Quantum bond vibrations in a C₃₀H₁₈ skeleton with seven six-membered rings

In a Su–Schrieffer–Heeger model without Coulomb terms, 30 π electrons in all, each of spin ½, move on 30 carbon atoms, bonded along 1–2–3–4–5–6–7–8–9–10–11–12–13–14–1, 3–12, 5–10, 7–18–17–16–15–8, 15–22–21–20–19–16, 20–26–25–24–23–21, 24–30–29–28–27–25. The one-electron matrix h has −t on each of the 36 bonds, and each t is the coordinate of its own untruncated oscillator, with the potential (t − 1)²/κ and the quantum ω. In units of an unstrained bond's hopping, κ = 0.6 and ω = 0.2. Enclose the ground energy E, counted from the free oscillators' zero-point energy.

Bounds are rounded outwards (lower ones down, upper ones up), and both terms of a bond's energy are rounded so as to lower it. The tables' gaps come from the printed numbers.

At t = 1, det(x + h) = (x¹⁵ + 2x¹⁴ − 16x¹³ − 31x¹² + 98x¹¹ + 183x¹⁰ − 296x⁹ − 529x⁸ + 473x⁷ + 799x⁶ − 392x⁵ − 612x⁴ + 148x³ + 204x² − 16x − 17)(x¹⁵ − 2x¹⁴ − 16x¹³ + 31x¹² + 98x¹¹ − 183x¹⁰ − 296x⁹ + 529x⁸ + 473x⁷ − 799x⁶ − 392x⁵ + 612x⁴ + 148x³ − 204x² − 16x + 17). The occupied Hückel levels are −2.540, −2.406, −2.240, −1.976, −1.727, −1.518, −1.459, −1.354, −1.259, −1.116, −1.067, −0.882, −0.779, −0.362, −0.326, which before rounding give −42.020. A Lewis structure that doubles 1–14, 2–3, 4–5, 6–7, 8–9, 10–11, 12–13, 15–22, 16–19, 17–18, 20–26, 21–23, 24–30, 25–27, 28–29, at t = 1.6, gives E ≤ −15·2.6 = −39.

At any geometry the electrons' energy is at least −tr|X|, with X = h − μ, and tr|X| ≤ tr(A + XA⁻¹X)/2 for every matrix A > 0. That is quadratic in the t's, so H lies above a set of softened harmonic oscillators. For μ = 0 and a diagonal A, each atom adds −A/2. A bond gains −ct², with c the mean of 1/A on its two atoms, and its ground energy is −c/(1 − κc) + (ω/2)(√(1 − κc) − 1).
A = 2.2, as in McClelland's bound, gives E ≥ −30·1.1 − 36(0.625 + 0.0148) = −56.0328. Better, take A = 2 on the 18 atoms with two bonds and 2.4 on the twelve atoms with three bonds:
seven bonds of type 2–2: c = 1/2, 1 − κc = 7/10, energy −0.7143 − 0.0164
22 bonds of type 2–3: c = 11/24, 1 − κc = 29/40, energy −0.6322 − 0.0149
seven bonds of type 3–3: c = 5/12, 1 − κc = 3/4, energy −0.5556 − 0.0134
So E ≥ −(18·2 + 12·2.4)/2 − 7·0.7307 − 22·0.6471 − 7·0.569 = −55.7341.

From above, relaxing the bonds to t = 1 + κp, with p the bond order, moves the levels to −3.39, −3.23, −3.00, −2.67, −2.33, −2.09, −1.99, −1.86, −1.75, −1.48, −1.43, −1.19, −1.11, −0.56, −0.53, at an elastic cost of 7.614. From the unrounded levels, that determinant gives E ≤ −49.590, and mixing in states with one phonon and one electron–hole pair gives E ≤ −49.781 (70 ms). The unrounded levels' HOMO–LUMO gap goes from 0.651 to 1.054. The tables give upper minus lower bound relative to the upper bound's gain over Hückel, here 7.761. The choice A = |X|, with μ at the Fermi level, makes the inequality exact at one geometry. At the relaxed one its diagonal is 1.84, 1.78, 2.14, 1.68, 2.15, 1.69, 2.12, 2.09, 1.71, 2.14, 1.68, 2.14, 1.78, 1.84, 2.09, 2.12, 1.79, 1.79, 1.69, 2.15, 2.14, 1.71, 1.68, 2.14, 2.14, 1.68, 1.78, 1.84, 1.84, 1.78. The first two rows are worked above, and each later bound is a separate certificate with a full matrix A.
A | E ≥ | gap
a number | −56.0328 | 81%
by number of bonds | −55.7341 | 77%
|X| with every t ≈ 1.35 | −50.654 | 11%
|X| at the relaxed geometry | −50.442 | 8.5%
optimized (20 ms) | −50.418 | 8.2%

At the relaxed geometry the comparison potential touches the true one and is convex, so for classical nuclei that geometry is the global minimum (to 10⁻⁶ in energy). The optimized A leaves frequencies of 0.68 to 0.87 times ω. Against the determinant it loses 0.828, 2.6% of that in the potential's minimum and 97.4% in zero-point energy, while the phonon admixture gains 0.191. Uncertified:
bonds | Hückel p | relaxed t | mean t in the lower bound
1–2, 13–14, 27–28, 29–30 | 0.74 | 1.46 | 1.45
1–14, 28–29 | 0.58 | 1.32 | 1.33
2–3, 25–27 | 0.53 | 1.30 | 1.31
3–4, 11–12, 23–24, 25–26 | 0.61 | 1.37 | 1.36
3–12, 24–25 | 0.48 | 1.29 | 1.29
4–5, 20–26 | 0.60 | 1.36 | 1.35
5–6, 19–20 | 0.56 | 1.32 | 1.33
5–10, 20–21 | 0.47 | 1.28 | 1.28
6–7, 16–19 | 0.65 | 1.41 | 1.39
7–8, 15–16 | 0.49 | 1.29 | 1.28
7–18, 16–17 | 0.48 | 1.26 | 1.27
8–9, 15–22 | 0.67 | 1.42 | 1.41
8–15 | 0.43 | 1.23 | 1.24
9–10, 21–22 | 0.56 | 1.32 | 1.32
10–11, 21–23 | 0.60 | 1.36 | 1.36
12–13, 24–30 | 0.54 | 1.30 | 1.31
17–18 | 0.79 | 1.50 | 1.48

one change | range of relaxed t | E ≥, relaxed A | E ≥, optimized A | E ≤ | gap
ω = 0.03 | as above | −49.718 | −49.718 | −49.622 | 1.3%
ω = 0.3 | as above | −50.868 | −50.817 | −49.863 | 12%
ω = 0.5 | as above | −51.719 | −51.588 | −50.005 | 20%
ω = 1 | as above | −53.848 | −53.405 | −50.284 | 38%
κ = 0.1 | 1.04 to 1.08 | −43.446 | −43.444 | −43.318 | 9.7%
κ = 0.2 | 1.08 to 1.16 | −44.860 | −44.855 | −44.613 | 9.3%
κ = 0.3 | 1.12 to 1.24 | −46.266 | −46.257 | −45.906 | 9.0%
κ = 1.2 | 1.41 to 2.05 | −58.690 | −58.639 | −57.550 | 7.0%
κ = 1.5 | 1.48 to 2.34 | −62.795 | −62.730 | −61.459 | 6.5%